Testing a local energy with a kink for a quadratic-plus-quartic potential on the line

(a) A particle on the line has H = −d²/dx² + V with V = x⁴/4 − x²/2 (ħ²/2m = 1). E₀ is its lowest energy. It is claimed that ξ = exp(|x|/2 − 3x²/8) has Hξ/ξ ≥ C = 3/8 for x ≠ 0, and hence that E₀ ≥ C. Check the argument and its conclusion.
(b) As in (a), with ξ = exp(3|x|/2 − 7x²/8) and C = −1/2.

Bounds are rounded outwards (lower ones down, upper ones up). Gaps and percentages come from the rounded numbers as printed.

(a) The ground state has no node, so work among even states. By symmetry all formulas are written for x > 0.

With W = −ξ′/ξ = 3x/4 − 1/2 and U = V + W′ − W²,
  W′ = 3/4 and W² = 9x²/16 − 3x/4 + 1/4
  U = x⁴/4 − 17x²/16 + 3x/4 + 1/2
  U − 3/8 = x⁴/4 − 17x²/16 + 3x/4 + 1/8 = x(x − 5/4)²(x/4 + 5/8) + (7/64)(x − 29/28)² + 55/7168 ≥ 0
so the premise is right. But W jumps from 1/2 to −1/2 at the origin, which adds −δ(x) to U. The argument proves only H + δ(x) ≥ 3/8.

The state ψ = e^(−ax²/2) has ⟨xⁿ⁺²⟩/⟨xⁿ⟩ = (n + 1)/(2a), and kinetic energy a/2. So ⟨H⟩ = a/2 + 3/(16a²) − 1/(4a), which has a minimum near a = 0.728, and a = 18/25 gives E₀ ≤ 9/25 + 625/1728 − 25/72 = 16177/43200 < 0.37447. That is less than C, so the conclusion is false.

A valid lower bound. For real W(x), integrating ‖ψ′ + Wψ‖² by parts gives H = A†A + U, with A = d/dx + W and U = V + W′ − W² (W(0) = 0 leaves no boundary term). As A†A ≥ 0, E₀ ≥ inf U, and a number lies under U if the difference can be written with no negative term. With W = bx² + ax, U = (1/4 − b²)x⁴ − 2abx³ − (a² + 1/2)x² + 2bx + a, and inf U is largest near a = 0.230 and b = 0.276. For W = 5x²/16 + 7x/32,
  W′ = 5x/8 + 7/32 and W² = 25x⁴/256 + 35x³/256 + 49x²/1024
  U = 39x⁴/256 − 35x³/256 − 561x²/1024 + 5x/8 + 7/32
  U − 7/32 = 39x⁴/256 − 35x³/256 − 561x²/1024 + 5x/8 = x(x − 3/2)²(39x/256 + 31/160) + (81/640)x(x − 11/9)² ≥ 0
so E₀ ≥ 7/32 = 0.21875.

So 0.21875 ≤ E₀ ≤ 0.37447, a gap of 26% of the zero-point energy (0.588). Numerically (uncertified) E₀ ≈ 0.337961. On the same scale the lower bound misses it by 20%, and the upper by 6.2%. C = 0.375 lies above the numerical E₀ by 6.3% of that scale.

(b) With W = −ξ′/ξ = 7x/4 − 3/2 and U = V + W′ − W²,
  W′ = 7/4 and W² = 49x²/16 − 21x/4 + 9/4
  U = x⁴/4 − 57x²/16 + 21x/4 − 1/2
  U + 1/2 = x⁴/4 − 57x²/16 + 21x/4 = (1/4)x²(x − 2)² + x(x − 73/32)² + 47x/1024 ≥ 0
so the premise is right. But W jumps from 3/2 to −3/2 at the origin, which adds −3δ(x) to U. The argument proves only H + 3δ(x) ≥ −1/2.

With W = ax², U = (1/4 − a²)x⁴ − x²/2 + 2ax, and inf U is largest near a = 0.479. For W = x²/3,
  W′ = 2x/3 and W² = x⁴/9
  U = 5x⁴/36 − x²/2 + 2x/3
  U = x(x − 3/2)²(5x/36 + 8/27) + 13x³/108 + 11x²/144 ≥ 0
so E₀ ≥ 0. That exceeds C, so the conclusion happens to be true.

Upper bound. The mean energy of any trial state is at least E₀. The state ψ = e^(−ax²/2) has ⟨xⁿ⁺²⟩/⟨xⁿ⟩ = (n + 1)/(2a), and kinetic energy a/2. So ⟨H⟩ = a/2 + 3/(16a²) − 1/(4a), which has a minimum near a = 0.728, and a = 2/3 gives E₀ ≤ 1/3 + 27/64 − 3/8 = 73/192 < 0.381.

A more flexible state does better. Take ψ = (1 + x²/2)φ with φ = e^(−5x²/8), so that ψ′/φ = −5x³/8 − x/4. Averaging over the normalized φ², ⟨xⁿ⁺²⟩/⟨xⁿ⟩ = 2(n + 1)/5, so ⟨x²⟩ = 2/5, ⟨x⁴⟩ = 12/25, ⟨x⁶⟩ = 24/25 and ⟨x⁸⟩ = 336/125. Then
  norm = ⟨x⁴/4 + x² + 1⟩ = 3/25 + 2/5 + 1 = 38/25
  kinetic = ⟨25x⁶/64 + 5x⁴/16 + x²/16⟩ = 3/8 + 3/20 + 1/40 = 11/20
  potential = ⟨x⁸/16 + x⁶/8 − x⁴/4 − x²/2⟩ = 21/125 + 3/25 − 3/25 − 1/5 = −4/125
and E₀ ≤ (11/20 − 4/125)/(38/25) = 259/760 < 0.341.

So 0.000 ≤ E₀ ≤ 0.341, a gap of 58% of the zero-point energy (0.588). Numerically (uncertified) E₀ ≈ 0.3380. On the same scale the lower bound misses it by 57%, and the upper bounds 0.381 and 0.341 by 7.3% and 0.51%. C = −0.5 lies below the numerical E₀ by 143% of that scale.